A moment hierarchy for Cr₈Ni as a ring of 9

Sites 1…8 are Cr³⁺ (s = 3/2); site 9 is Ni²⁺ (s = 1). H = Σ J Sᵢ·Sⱼ over 9 bonds (model values, cm⁻¹):
J = 48 on 1–9, 8–9
J = 12 on 1–2, 2–3, 3–4, 4–5, 5–6, 6–7, 7–8
It has 196,608 states and 2 site symmetries. Enclose its ground-state energy E₀.

Bounds are rounded outwards (lower ones down, upper ones up). Gaps and percentages come from the printed bounds.

Luttinger–Tisza. As a matrix, J + diag(μ) ⪰ 0 for μ = 45.8 on {1,8}, 22.1 on {2…7} and 130.3 on {9}. Then H + ½Σ μSᵢ² is a sum of squares, and E₀ ≥ −½Σ μ s(s+1) = −½(2×45.8×3.75 + 6×22.1×3.75 + 130.3×2) ≥ −550.68. With s² instead, unentangled states have ⟨H⟩ ≥ −317.38.

Or split H into solvable pieces and their symmetry images, and add up the minima. S(A) sums the spins on the sites A:
  6 S₁·S(2,9) ≥ −6×(3/2)×(5/2 + 1) = −31.5; likewise S₈·S(7,9)
  6 S₂·S(1,3) ≥ −6×(3/2)×(3 + 1) = −36; likewise S₇·S(6,8)
  6 S₃·S(2,4) ≥ −6×(3/2)×(3 + 1) = −36; likewise S₆·S(5,7)
  6 S₄·S(3,5) ≥ −6×(3/2)×(3 + 1) = −36; likewise S₅·S(4,6)
  42 S₉·S(1,8) ≥ −42×1×(3 + 1) = −168
Pairs in several pieces get their full J: 2×6 = 12 on 1–2, 2–3, 3–4, 4–5; 42 + 6 = 48 on 1–9 (and pairs equivalent by symmetry). So E₀ ≥ −2×31.5 − 2×36 − 2×36 − 2×36 − 168 = −447. Luttinger–Tisza's optimum would make 42 S₉·S(1,8) ≈ −228, below its minimum.

From above, couple spins of sizes a and b to c (a ⊗ b → c), step by step. In a coupled state Sᵢ acts as gᵢS(A) (projection theorem), with g = 1 at first. Joining A to B adds the energy K times the product S(A)·S(B), where K = Σ J gᵢgⱼ over the bonds between them:
  Align S(1,8) to 3: g = 1/2.
  Align S(2,4) to 3: g = 1/2.
  Align S(5,7) to 3: g = 1/2.
  S(5,7) with S₆, 3 ⊗ 3/2 → 3/2: product (3.75 − 12 − 3.75)/2 = −6, K = 2×12×(1/2) = 12, energy −72; g scales by (12 − 6)/3.75 = 8/5 and −3/5.
  S(1,8) with S₉, 3 ⊗ 1 → 2: product (6 − 12 − 2)/2 = −4, K = 2×48×(1/2) = 48, energy −192; g scales by (12 − 4)/6 = 4/3 and −1/3.
  S(2,4) with S₃, 3 ⊗ 3/2 → 3/2: product (3.75 − 12 − 3.75)/2 = −6, K = 2×12×(1/2) = 12, energy −72; g scales by (12 − 6)/3.75 = 8/5 and −3/5.
  S(2,3,4) with S(5,6,7), 3/2 ⊗ 3/2 → 2: product (6 − 3.75 − 3.75)/2 = −0.75, K = 12×(4/5)×(4/5) = 7.68, energy −5.76; g scales by 1/2 and 1/2.
  S(1,8,9) with S(2…7), 2 ⊗ 2 → 0: product (0 − 6 − 6)/2 = −6, K = 2×12×(2/5)×(2/3) = 6.4, energy −38.4.
So E₀ ≤ −2×72 − 192 − 5.76 − 38.4 = −380.16, with S = 0.

Matrix-product states of spin 0 keeping 10, 30 and 44 multiplets (0.8 s) certify E₀ ≤ −415.21, −415.23 and −415.23. From below, minimize ⟨H⟩ over moments that obey ⟨O†O⟩ ≥ 0 for O in a growing span of operators, and two commutator conditions that any ground state meets. Quadratics are Sᵢ·Sⱼ, Sᵢ×Sⱼ and the symmetric traceless tensors SᵢᵃSⱼᵇ (also with i = j). Gaps are relative to the best trial energy, −415.23:
  the identity and the 9 spins, which is Luttinger–Tisza with the best μ (20 moments, <0.1 s): E₀ ≥ −549.38, gap 32%
  + quadratics on the 9 bonds (122 moments, <0.1 s): E₀ ≥ −428.25, gap 3.1%
  + quadratics on 18 pairs within distance 2 (262 moments, 0.2 s): E₀ ≥ −424.05, gap 2.1%
  + quadratics on all 36 pairs (366 moments, 0.6 s): E₀ ≥ −419.26, gap 0.97%
  + ⟨[H, Sᵢ·Sⱼ×Sₖ]⟩ = 0 (366 moments, 0.5 s): E₀ ≥ −418.83, gap 0.87%
  + ⟨[O†, [H, O]]⟩ ≥ 0 (366 moments, 2 s): E₀ ≥ −418.55, gap 0.80%
  + Sᵢ(Sⱼ·Sₖ) and Sᵢ·Sⱼ×Sₖ on connected sites (798 moments, 2 s): E₀ ≥ −416.77, gap 0.37%
So −46.308 ≤ E₀/9 ≤ −46.136. Entanglement gains at least −317.38 + 415.23 = 97.85 cm⁻¹, and the enclosure's width, 1.54, is 1.6% of that.

The quadratics gain 130.12 in reaching −419.26. That bound falls to −428.00 (7% of the gain lost) without Sᵢ·Sⱼ, falls to −491.02 (55% of the gain lost) without Sᵢ×Sⱼ and falls to −419.37 (under 1% of the gain lost) without the tensors.

Uncertified mean ⟨Sᵢ·Sⱼ⟩ in the last relaxation (trial state in brackets), for 16 of the 36 pairs:
  distance 1: −2.72 (−2.81) on 2 pairs like 1–2, −1.96 (−1.95) on 2 pairs like 1–9, −2.65 (−2.47) on 2 pairs like 2–3, −2.86 (−3.00) on 2 pairs like 3–4, −2.64 (−2.42) on 4–5
  distance 2: 1.37 (1.29) on 2 pairs like 1–3, 2.00 (1.98) on 1–8
  distance 3: −0.81 (−0.92) on 2 pairs like 1–4
  distance 4: −0.10 (−0.20) on 2 pairs like 1–5
The pieces' gap of 7.7% arises as the trial state's unrounded correlations give 6 S₁·S(2,9) ≈ −28.6 against −31.5, 6 S₂·S(1,3) ≈ −31.7 against −36, 6 S₃·S(2,4) ≈ −32.9 against −36, 6 S₄·S(3,5) ≈ −32.5 against −36 and 42 S₉·S(1,8) ≈ −164.0 against −168.

With ⟨H⟩ at most the trial energy, quadratics and commutators certify that in any ground state ⟨Sᵢ·Sⱼ⟩ on 4–5 is in [−3.07, −1.97], out of [−3.75, 2.25]. Likewise S(S+1) ≤ 2.3, so the total spin is at most 1.